Freezing one spin at a time: a lower bound for a 16-site piece of the square lattice in the attractive Hubbard model

The sites, with one orbital each, lie on a square grid:

         1   2
 3   4   5   6       7   8
 9  10  11  12  13  14  15
            16

The 20 nearest-neighbour bonds are 1–2, 3–4–5–6, 7–8, 9–10–…–15, 1–5, 2–6, 3–9, 4–10, 5–11, 6–12, 7–14, 8–15 and 12–16. The Hamiltonian is H = −Σ tᵢⱼhᵢⱼ + U Σ nᵢ↑nᵢ↓, where hᵢⱼ = Σσ (c†ᵢσ cⱼσ + h.c.) hops along a bond. The hopping tᵢⱼ is 0.3 on 12–13, and 1 on the other bonds, with U = −4.

We bound E₀, the lowest energy of this finite lattice model with 14 electrons, from below using only 16×16 matrices.

Bounds are rounded outwards (lower ones down, upper ones up), unless marked “about”. Gaps and percentages come from the printed numbers.

The one-electron levels are ±2.8226, ±2.1402, ±1.9186, ±1.3434, ±0.7365, ±0.6328, ±0.3376 and 0 (twice), so 14 free electrons close a shell below a gap of 0.3376. Minimizing the one-body part and the interaction separately gives about −47.86. From above, the best determinant found gives −36.249 and a matrix-product state of bond dimension 200 gives E₀ ≤ −37.527, a correlation energy of 1.278.

Every multiplet has a state with seven electrons of each spin. Write H = H↑ + H↓, where H↑ has the up spins' one-body terms and half of the interaction. The down electrons don't move in H↑ (a Falicov–Kimball model), so its minimum is found by freezing them on seven sites, lowering those by 2, and filling the lowest seven levels. H↓ has the same minimum. There are 11,440 patterns, in 8,437 symmetry classes, and all were bounded in interval arithmetic in 0.5 s. These are the lowest eight and the highest two. A bond is cut if just one of its ends holds a frozen electron.

frozen on | equivalent patterns | bonds cut | moving electrons there | energy ≥
{2, 3, 5, 8, 10, 12, 14} | 1 | 20 | 5.71 | −19.6759
{2, 3, 5, 8, 10, 12, 13} | 1 | 17 | 5.61 | −19.4507
{1, 4, 6, 8, 9, 11, 14} | 1 | 18 | 5.72 | −19.4194
{2, 3, 5, 7, 10, 12, 15} | 1 | 19 | 5.77 | −19.4058
{2, 3, 5, 8, 10, 14, 16} | 1 | 17 | 5.65 | −19.3882
{2, 3, 5, 7, 10, 12, 13} | 2 | 17 | 5.65 | −19.3555
{2, 4, 8, 9, 11, 12, 14} | 1 | 17 | 5.59 | −19.3445
{1, 3, 5, 8, 10, 12, 14} | 1 | 18 | 5.67 | −19.3356
{2, 4, 6, 7, 8, 12, 16} | 2 | 9 | 5.26 | −17.8179
{1, 2, 3, 7, 8, 9, 16} | 2 | 7 | 5.03 | −17.8146

With {2, 3, 5, 8, 10, 12, 14} frozen, the filled levels are −3.994, −3.362, −3.164, −2.675, −2.242, −2.183 and −2.055, and the next is 0.000. No pattern cuts more than its 20 bonds. Before rounding, the filled levels add up to the table's first energy, so E₀ ≥ 2×(−19.6759) = −39.3518. That closes 82% of the distance from −47.86 to the upper bound and leaves 143% of the correlation energy.

Nothing yet makes the frozen and the moving electrons share one density, as the two spins do at Sᶻ = 0 in any multiplet. Adding Σ wᵢ(nᵢ↑ − nᵢ↓) to H↑ and subtracting it from H↓ leaves H unchanged, and keeps the halves mirror images. A moving electron now pays wᵢ and a frozen one −wᵢ. The table gives mean densities per spin and site for the pattern above, each rounded on its own, and tuned values of w, with w₁ = 0.

equivalent sites | frozen | moving | trial state | w
1 | 0 | 0.15 | 0.29 | 0
2 | 1 | 0.84 | 0.62 | −0.17
3 | 1 | 0.84 | 0.59 | −0.21
4 | 0 | 0.17 | 0.37 | −0.07
5 | 1 | 0.79 | 0.60 | −0.21
6 | 0 | 0.17 | 0.29 | −0.06
7, 15 | 0 | 0.13 | 0.22 | 0.2
8 | 1 | 0.84 | 0.63 | −0.2
9 | 0 | 0.15 | 0.38 | −0.09
10 | 1 | 0.82 | 0.59 | −0.24
11 | 0 | 0.18 | 0.39 | −0.11
12 | 1 | 0.78 | 0.60 | −0.08
13 | 0 | 0.12 | 0.34 | 0.24
14 | 1 | 0.79 | 0.60 | −0.18
16 | 0 | 0.10 | 0.27 | 0.65

lowest patterns now | bonds cut | filled levels' sum ≥ | Σw over the pattern | energy ≥
{2, 3, 5, 8, 10, 12, 14} | 20 | −20.6708 | −1.29 | −19.3808
{1, 4, 6, 7, 9, 11, 13} | 17 | −19.2706 | 0.11 | −19.3806
{4, 6, 7, 9, 11, 13, 16} | 16 | −18.6202 | 0.76 | −19.3802
{1, 4, 6, 7, 9, 11, 16} | 16 | −18.8598 | 0.52 | −19.3798
{2, 5, 7, 12, 13, 15, 16} | 13 | −18.5495 | 0.83 | −19.3795
{4, 6, 8, 9, 11, 14, 16} | 17 | −19.4385 | −0.06 | −19.3785

So E₀ ≥ 2×(−19.3808) = −38.7616, and the gap shrinks by 32%, to 97% of the correlation energy. For other U and electron numbers N the same steps give:

U | N | a lowest pattern at w = 0 | bonds cut | E₀ ≥ | with tuned w | E₀ ≤ (determinant)
0.5 | 14 | {1, 4, 6, 7, 9, 15, 16} | 15 | −18.693 | −18.394 | −18.263
2 | 14 | {1, 4, 6, 7, 9, 15, 16} | 15 | −15.977 | −15.323 | −13.741
4 | 14 | {1, 6, 7, 9, 13, 15, 16} | 14 | −13.643 | −12.906 | −9.912
8 | 14 | {1, 3, 7, 9, 13, 15, 16} | 11 | −11.138 | −10.411 | −6.640
16 | 14 | {1, 2, 7, 8, 13, 15, 16} | 7 | −9.755 | −8.995 | −5.367
−4 | 8 | {5, 10, 12, 14} | 14 | −24.818 | −24.170 | −22.185
−4 | 10 | {2, 5, 9, 12, 14} | 15 | −29.687 | −29.152 | −26.873
−4 | 12 | {2, 5, 8, 9, 12, 14} | 17 | −34.549 | −33.992 | −31.561
−4 | 16 | {2, 3, 5, 7, 10, 12, 13, 15} | 19 | −43.326 | −43.326 | −40.221
−4 | 18 | {1, 4, 6, 7, 9, 11, 13, 15, 16} | 20 | −47.352 | −46.762 | −44.249
−4 | 20 | {1, 3, 4, 6, 7, 10, 11, 13, 15, 16} | 17 | −50.549 | −49.992 | −47.564